Bound states of a waveguide junction with three leads

· · · · ↑ ·
· · · A B ·
· C D E F G
· H I J K ·
← L M N · ·
· · O P Q ·
· · · ↓ · ·

A to Q are unit squares. Each arrow continues its row or column to infinity. With hard walls, bound the eigenvalues λₙ of −∇² below the continuum.

Bounds are rounded outwards (lower ones down, upper ones up). Gaps and binding energies come from the printed numbers.

The leads are 1 wide, so the continuum's edge is π² = 9.869604. Cutting off the leads and separating these pieces, with Neumann conditions on all sides that aren't entirely wall, can only lower any level that lies below the edge:

piece | size | hard on | levels/π²
AB | 2×1 | left, right | (1/2)² + 0 = 1/4; too high: 1 + 0 = 1
CHL | 1×3 | bottom, top | 0 + (1/3)² = 1/9; 0 + (2/3)² = 4/9; too high: 0 + 1 = 1
DIMO | 1×4 | bottom, top | 0 + (1/4)² = 1/16; 0 + (1/2)² = 1/4; 0 + (3/4)² = 9/16; too high: 0 + 1 = 1
EJNP | 1×4 | no side | 0 + 0 = 0; 0 + (1/4)² = 1/16; 0 + (1/2)² = 1/4; 0 + (3/4)² = 9/16; too high: 0 + 1 = 1
FK | 1×2 | bottom | 0 + (1/4)² = 1/16; 0 + (3/4)² = 9/16; too high: 1 + (1/4)² = 17/16
G, Q | 1×1 | right, bottom, top | too high: (1/2)² + 1 = 5/4

With twelve values below 1, at most twelve levels lie there. Hard walls around ABEFJK (2×3, with 13/36 and 25/36), CDHI (2×2, with 1/2) and MNOP (2×2, with 1/2) prove at least four.

Cut each lead off. A hard wall at the cut raises the levels. A Robin wall with the coefficient κ = √(t − ε), where t is that lead's threshold, can only lower any level that lies below the energy ε. With ε at the edge, finite elements (Lehmann–Goerisch from below, Ritz from above) bracket the count:

lead kept, in widths | Robin levels ≥ | hard levels ≤ | count | time
0 | 1.585, 2.836, 3.709, 4.898, 5.519, 6.592, 7.676, 8.355, 9.379, 10.28 | 1.631, 2.995, 4.084, 5.366, 6.382, 7.312, 8.294, 9.590, 10.12 | 8 to 9 | 0.5 s
1/2 | 1.610, 2.923, 3.930, 5.136, 5.903, 6.952, 7.843, 8.668, 9.475, 10.24 | 1.613, 2.934, 3.960, 5.182, 6.018, 7.071, 7.981, 9.060, 9.659, 10.93 | 9 | 0.6 s
3/2 | 1.611, 2.928, 3.945, 5.158, 5.958, 7.009, 7.900, 8.797, 9.517, 10.11 | 1.612, 2.929, 3.946, 5.160, 5.961, 7.014, 7.910, 8.846, 9.569, 10.50 | 9 | 0.8 s

Putting ε at each level gives the lower bounds below, and trial tails that decay at the rate κ give the upper ones. Binding is the edge minus the upper bound.

n | κ | lower | upper | binding/edge | gap/binding
1 | 2.873 | 1.61147 | 1.61149 | 83.7% | 0.00024%
2 | 2.634 | 2.92836 | 2.92840 | 70.3% | 0.00058%
3 | 2.433 | 3.94533 | 3.94537 | 60.0% | 0.00068%
4 | 2.17 | 5.15888 | 5.15896 | 47.7% | 0.0017%
5 | 1.977 | 5.95924 | 5.95934 | 39.6% | 0.0026%
6 | 1.69 | 7.01110 | 7.01124 | 29.0% | 0.0049%
7 | 1.401 | 7.90513 | 7.90532 | 19.9% | 0.0097%
8 | 1.024 | 8.81991 | 8.82031 | 10.6% | 0.038%
9 | 0.5737 | 9.53999 | 9.54033 | 3.34% | 0.10%

So exactly nine levels lie below the edge. The maps give the trial probabilities in percent (uncertified), with the sign of ψ, or ± where both signs matter.

n = 1, with under 1% in the leads:
 ·  ·  1  1  ·
 2  8 11  4 <1
 6 24 17  2  ·
 3 13  6  ·  ·
 ·  1  1 <1  ·

n = 2, with under 1% in the leads:
  ·   ·  +6  +6   ·
 <1  ±1 +21 +20  +1
 −4  −5  +6  +5   ·
 −3 −12  −4   ·   ·
  ·  −3  −3  <1   ·

n = 3, with 1% in the leads:
  ·   ·  <1  +1   ·
 −6 −10  ±1  +2  <1
−10 −12  ±2  +1   ·
 −1 +11 +15   ·   ·
  ·  +9 +17  +1   ·

n = 4, with 1% in the leads:
  ·   ·  −8 −14   ·
 −1  +2  ±6 −10  −1
−10  ±6 +21  +1   ·
−10  −5  +3   ·   ·
  ·  −1  <1  <1   ·

n = 5, with 3% in the leads:
  ·   ·  +1  <1   ·
 +7 +16  ±3  −2  <1
 ±3  ±7  −5  −3   ·
 −8  −9  ±3   ·   ·
  ·  +5 +23  +2   ·

n = 6, with 3% in the leads:
  ·   · −11 −11   ·
 +2  ±1  ±6 +13  +1
 +7  ±5  ±7 +17   ·
 +3  −3  −2   ·   ·
  ·  +1  +6  +1   ·

n = 7, with 3% in the leads:
  ·   ·  ±1  −6   ·
 −7  ±6 +22 −10  −2
 ±5  ±3  ±5  −2   ·
+15  ±4  −7   ·   ·
  ·  +1  +1  <1   ·

n = 8, with 12% in the leads:
  ·   ·  +2  +6   ·
 −3  −6  −2  −3  <1
 +3  +3  +7  <1   ·
 +3 −16  ±2   ·   ·
  ·  −8 +19  +5   ·

n = 9, with 11% in the leads:
  ·   ·  −4  ±2   ·
−10  ±2  ±1 +12  +4
 −7 +16  ±9  ±2   ·
 −4  ±3  −9   ·   ·
  ·  <1  +3  +1   ·